A Delsarte–Yudin test of the axes through the tensor product of simplices with 4, 5 and 5 vertices as a ground state of 1/r⁴ on ℝP⁴⁷

N = 100 undirected axes in ℝ⁴⁸ act as classical particles. Two at an angle θ have the distance r = sin θ. The energy E sums 1/r⁴ over all 4950 pairs, and E₀ is its minimum. The candidate is the axes through the tensor products of unit vectors to the vertices of regular simplices of 4, 5 and 5 points.

Bounds are rounded outwards (lower ones down, upper ones up). Unlike other decimals, differences from a bound (also as percentages) use its printed value, and shares of the slack are rounded so that they add up.

Inner products multiply. Changing a factor contributes −1/3, −1/4 and −1/4 respectively, in 3, 4 and 4 ways. For axes these inner products are squared.

With t = cos²θ, a pair has f(t) = 1/(1 − t)². The zonal polynomials of ℝP⁴⁷ are P₁ = (48t − 1)/47, P₂ = (2600t² − 300t + 3)/2303, P₃ = (52416t³ − 14040t² + 780t − 5)/39151, … Decimals are calculated from unrounded values, and then rounded.
t | partners n | f | P₁ | P₂ | P₃
1/2304 | 48 | 1.00087 | −1/48 | 827/663552 | −0.00011913
1/256 | 16 | 65536/65025 | −13/752 | 0.00081103 | −5.5279×10⁻⁵
1/144 | 24 | 20736/20449 | −2/141 | 2701/5969376 | −6.2032×10⁻⁶
1/16 | 8 | 256/225 | 2/47 | −179/73696 | 109/2505664
1/9 | 3 | 81/64 | 13/141 | 143/186543 | −1601/3171231
So E/N = ½ Σ n f = 50.7017. The candidate's structure factors S_k = 1 + Σ n P_k are S₁ = 0, S₂ = 1.0665, S₃ = 0.99208, so it's a 1-design. Any configuration's S_k are sums of squares, and for h = Σ c_k P_k,
2E/N = 100c₀ − h(1) + Σ n (f − h) + Σ_(k≥1) c_k S_k.
A bound needs h ≤ f and c₁, c₂, … ≥ 0.

With S₁ = 0 the 99 partners have the mean t = 13/1188, so Jensen's inequality suggests a tangent nearby. At t = 1/91, f = 8281/8100 and f′ = 753571/364500, so the tangent is h = 1.0427 + 2.02434 P₁. The slack f − h = (8281/364500)(t − 1/91)²(136 − 91t)/(1 − t)² is nonnegative on [0, 1). Hence E₀/N ≥ (100c₀ − h(1))/2 ≈ (100 × 1.0427 − 8281/2700)/2, and
50.601 ≤ E₀/N ≤ 50.702.

These bounds differ by 0.101, which is 9.4% of the 1.08 saved over random positions. Of the slack, 8.2% comes from t = 1/2304, 1.3% from t = 1/256, 0.6% from t = 1/144, 35.6% from t = 1/16 and 54.3% from t = 1/9.